Is there a gap in a qutrit chain with the move 11 ↔ 20?

Each site of an infinite chain has the states |0⟩, |1⟩, |2⟩, and H = Σhᵢ, where hᵢ acts on 2 consecutive sites as P₁ + 2P₂, with orthogonal projectors on
P₁: 2|11⟩ − 3|20⟩
P₂: the span of |10⟩, |21⟩, |22⟩
Bound Δ, the infimum of the positive spectrum over all finite defects and domain walls between zero-energy states.

All bounds are rounded outwards (lower ones down, upper ones up). The percentage width comes from the printed bounds.

The moves conserve the count N(1) + 2N(2). Up to period 3, the repeating pattern on which no term acts is 0.

Upper bounds. H maps a finite defect in such patterns only to other shapes and positions of it, and any positive level among these is at least Δ. A search of thousands of defects for low levels gave these examples:
- …000 22 000… and …000 211 000… form a closed class, which stays in place. On it 13H = [[35,−6], [−6,56]]. Here the lowest level is (91 − 3√65)/26 ≤ 2.570.
- …000 1 000… cannot move. On it H = 2.
- …000 2 000… and …000 11 000… form a closed class, which stays in place. On it 13H = [[9,−6], [−6,30]]. Here the lowest level is (39 − 3√65)/26 ≤ 0.5698.

On 3 sites, h₁+h₂ splits the strings on which it acts into connected classes:
010 (and 8 more with this spectrum): 2
011 020 (and 1 more with this spectrum): [[4,−6], [−6,9]]/13, eigenvalues 0, 1
110 200: [[30,−6], [−6,9]]/13, characteristic polynomial 13x² − 39x + 18, eigenvalues (39 − 3√65)/26, (39 + 3√65)/26
111 120 201: [[8,−6,−6], [−6,9,0], [−6,0,9]]/13, eigenvalues 0, 9/13, 17/13
210 (and 2 more with this spectrum): 4
211 220: [[30,−6], [−6,35]]/13, eigenvalues 2, 3

A short certificate, checked exactly, is M = {h₁,h₂} + ΣᵢΣ_P aᵢ(P) g(P) Pᵢ ≥ 0, where h = Σg(P) P:
projector | g | a₁, a₂ | g − Σa
P₁ | 1 | 0.4, 0.24 | 0.36
P₂ | 2 | 0.01, 1.63 | 0.36
The anticommutators have total weight 1 at distance 1, as in H², and farther terms commute and have products ≥ 0. So the translates of M add up to at most H² − 0.36H, and Δ ≥ 0.36. On each class of connected states on which a term acts, M is
010 (and 4 more with this spectrum): 163/50
011 020: [[24,−36], [−36,54]]/325, eigenvalues 0, 6/25
100 (and 3 more with this spectrum): 1/50
110 200: [[2999,−720], [−720,180]]/650, eigenvalues 0.0104, 4.88
111 120 201: [[1632,−1068,−1380], [−1068,702,900], [−1380,900,1170]]/4225, eigenvalues 0, 0.00145, 0.828
112 202: [[8,−12], [−12,18]]/65, eigenvalues 0, 2/5
210 (and 2 more with this spectrum): 282/25
211 220: [[861,−1272], [−1272,1921]]/650, eigenvalues 1/50, 213/50

Lower bounds. Let εₘ be the least nonzero level of m consecutive terms with open ends. Terms more than 1 apart commute, so their products are ≥ 0, and ‖h‖ ≤ 2. Squaring the block and adding its translates, as Knabe did, then gives Δ ≥ (mεₘ − 2)/(m − 1). Gosset and Mozgunov's weights j(m + 1 − j) on the terms give (28/27)(ε₆ − 3/14) at m = 6. More flexibly, a semidefinite program makes Σᵢⱼhᵢhⱼ/(m − |i − j|) − γΣhᵢ/m + Y⊗1 − 1⊗Y ≥ 0 on the block, where Y acts on the excited states of m − 1 terms, within each class of strings that they connect. Over all translates Y cancels and only distant products are missing, so H² ≥ γH and Δ ≥ γ.
m | largest matrix | εₘ ≥ | in the class of | Knabe | Gosset–Mozgunov | unknowns in Y | γ | seconds
2 | 3 | 0.5697 | 110 | none | none | 4 | 0.371 | 0.05
3 | 5 | 0.5697 | 0110 | none | none | 23 | 0.490 | 0.2
4 | 8 | 0.5697 | 00110 | 0.0929 | 0.202 | 98 | 0.511 | 0.5
5 | 13 | 0.5621 | 111111 | 0.202 | 0.302 | 375 | 0.511 | 1
6 | 21 | 0.5497 | 1111111 | 0.259 | 0.347 | 1377 | 0.511 | 6

What mattered at m = 6. Each version of that inequality is limited by a worst block state (uncertified), whose products at distance 0, 1, … add up to about the best γ, in units of its energy. With Y = 0 it has 27, 30, 22, 14, 6, 1% of its energy on successive terms (averaged over degenerate states), whereas Y forces equal shares.
version | % of its energy in the leading parts of h | products by distance | γ
Y = 0 | P₁: 73, P₂: 27 | 1.266, −0.831, ≈0, ≈0, ≈0, ≈0 | 0.434
no products beyond distance 1 | P₁: 100 | 1.000, −0.540 | 0.459
full | P₁: 100 | 1.000, −0.506, 0.018, ≈0, ≈0, ≈0 | 0.511

So 0.511 ≤ Δ ≤ 0.5698, a width of 10% of the upper bound.